Consistent marginals for a spin-½ chain with XZX, XX and XZ terms

Each site n ∈ ℤ has a spin ½, with Pauli matrices Xₙ, Yₙ, Zₙ, and

H = Σₙ [XₙZₙ₊₁Xₙ₊₂ + 0.5 XₙXₙ₊₁ + 2 XₙZₙ₊₁].

Bound the ground-state energy per site, e, by requiring a cluster's density matrix to look translation invariant.

Gaps and percentages come from the printed, rounded numbers, unless stated otherwise.

On sites 1, 2, 3, sharing each term equally among its copies gives

K = X₁Z₂X₃ + (1/4) (X₁X₂ + X₂X₃) + X₁Z₂ + X₂Z₃,

whose translates add up to H. The lowest of the 8 levels of K is −2.4669. The lowest is a root of 4λ⁴ − 25λ² + 4. So e ≥ −2.467 (bounds are verified and rounded outwards). Averaged over translations, the true state has the same reduced density matrix (marginal) on sites 1, 2 and on 2, 3, and minimizing ⟨K⟩ under that condition raises the bound to −2.082. To see what matters, each row below requires one more operator to have the same mean on all its copies in the cluster. Each was picked for its gain and simplicity, from up to 13 tried at that step. Any last rows that gained almost nothing are left out.

operator | copies' means in the previous optimal density matrix | e ≥ | part of the full gain so far | lost if only this row is dropped (from unrounded values)
Xₙ | 1.00, −0.24, 0.72 | −2.246 | 57% | 99%
XₙZₙ₊₁ | −0.39, −0.90 | −2.112 | 92% | 42%
XₙXₙ₊₁ | −0.01, −0.19 | −2.083 | 99.7% | 8%

The multipliers of these conditions add terms that cancel between translates. Rounded, they give the certificate

K′ = X₁Z₂X₃ + 0.55 X₁X₂ − 0.05 X₂X₃ + 1.55 X₁Z₂ + 0.45 X₂Z₃ − 0.35 X₁ − 0.6 X₂ + 0.95 X₃.

The lowest of the 8 levels of K′ is −2.10202. So e ≥ −2.103. The last row's −2.083 uses the multipliers before rounding, and the full −2.082 uses all the conditions, in separate certificates.

On sites 1…4, equal shares give −2.216, and equal marginals on 1, 2, 3 and on 2, 3, 4 give −1.893.

operator | copies' means in the previous optimal density matrix | e ≥ | part of the full gain so far | lost if only this row is dropped (from unrounded values)
Xₙ | 1.00, −0.29, 0.67, 0.36 | −2.086 | 40% | 34%
XₙZₙ₊₁ | −0.50, −0.48, −0.86 | −1.969 | 76% | 44%
XₙZₙ₊₁Xₙ₊₂ | −0.72, −0.57 | −1.928 | 89% | 15%
Zₙ | 0.00, −0.36, −0.50, −0.56 | −1.914 | 93% | 4%
ZₙXₙ₊₂ | 0.04, 0.19 | −1.901 | 98% | 4%

Rounded, the multipliers of these conditions give

K″ = 0.04 X₁Z₂X₃ + 0.96 X₂Z₃X₄ + 0.16 X₁X₂ + 0.18 X₂X₃ + 0.16 X₃X₄ + 0.98 X₁Z₂ + 0.96 X₂Z₃ + 0.06 X₃Z₄ − 0.04 X₁ − 0.24 X₂ − 0.2 X₃ + 0.48 X₄ + 0.12 Z₂ − 0.06 Z₃ − 0.06 Z₄ − 0.14 Z₁X₃ + 0.14 Z₂X₄.

The lowest of the 16 levels of K″ is −1.9184. So e ≥ −1.919. The last row's −1.901 uses the multipliers before rounding, and the full −1.893 uses all the conditions, in separate certificates.

Matrix-product states of bond dimension χ give e ≤ −1.8568 (χ = 2) and −1.8599 (χ = 4 to 32). The best product state found has −1.6007, so the correlation energy is about 0.2592. The table's three lower bounds impose no condition, equal means for the terms of H, and equal marginals. The gap from the third to −1.8599 is given relative to the correlation energy.

cluster | states | no condition | terms of H | marginals | gap | time
1, 2, 3 | 8 | −2.467 | −2.463 | −2.082 | 86% | 0.02 s
1…4 | 16 | −2.216 | −1.969 | −1.893 | 13% | 0.02 s
1…5 | 32 | −2.126 | −1.922 | −1.8669 | 2.7% | 0.04 s
1…6 | 64 | −2.070 | −1.896 | −1.8669 | 2.7% | 0.2 s
1…7 | 128 | −2.034 | −1.886 | −1.8621 | 0.85% | 3 s

Hence −1.8621 ≤ e ≤ −1.8599. The lower bound comes from the marginals on sites 1…7, by a separate certificate that is not printed. On sites 1…7, operators outside H close 92% of the gap left at −1.886.

uncertified mean | optimum on 3 spins | on 7 | trial state
XₙZₙ₊₁Xₙ₊₂ | −0.676 | −0.695 | −0.702
XₙXₙ₊₁ | −0.188 | −0.055 | −0.044
XₙZₙ₊₁ | −0.656 | −0.570 | −0.568
Xₙ | 0.363 | 0.444 | 0.447

The optimum has entropy under 0.01 bits on sites 1, 2, 3 but 0.78 on 1, 2, a drop that no translation-invariant state can have. On 1…7 the drop is 0.28 bits.

With coefficient g on O = XₙZₙ₊₁, equal marginals within sites 1…6 and freshly optimized trial states with χ ≤ 16 give:

g | e ≥ | e ≤ | product state | gap | ⟨O⟩ at the optimum | in the trial state
0.5 | −1.14294 | −1.14198 | −0.90148 | 0.40% | −0.297 | −0.295
1 | −1.3373 | −1.3350 | −1.1229 | 1.1% | −0.460 | −0.457
2 | −1.8669 | −1.8599 | −1.6007 | 2.7% | −0.574 | −0.568
3 | −2.461 | −2.446 | −2.091 | 4.2% | −0.608 | −0.600
4 | −3.078 | −3.054 | −2.586 | 5.1% | −0.624 | −0.613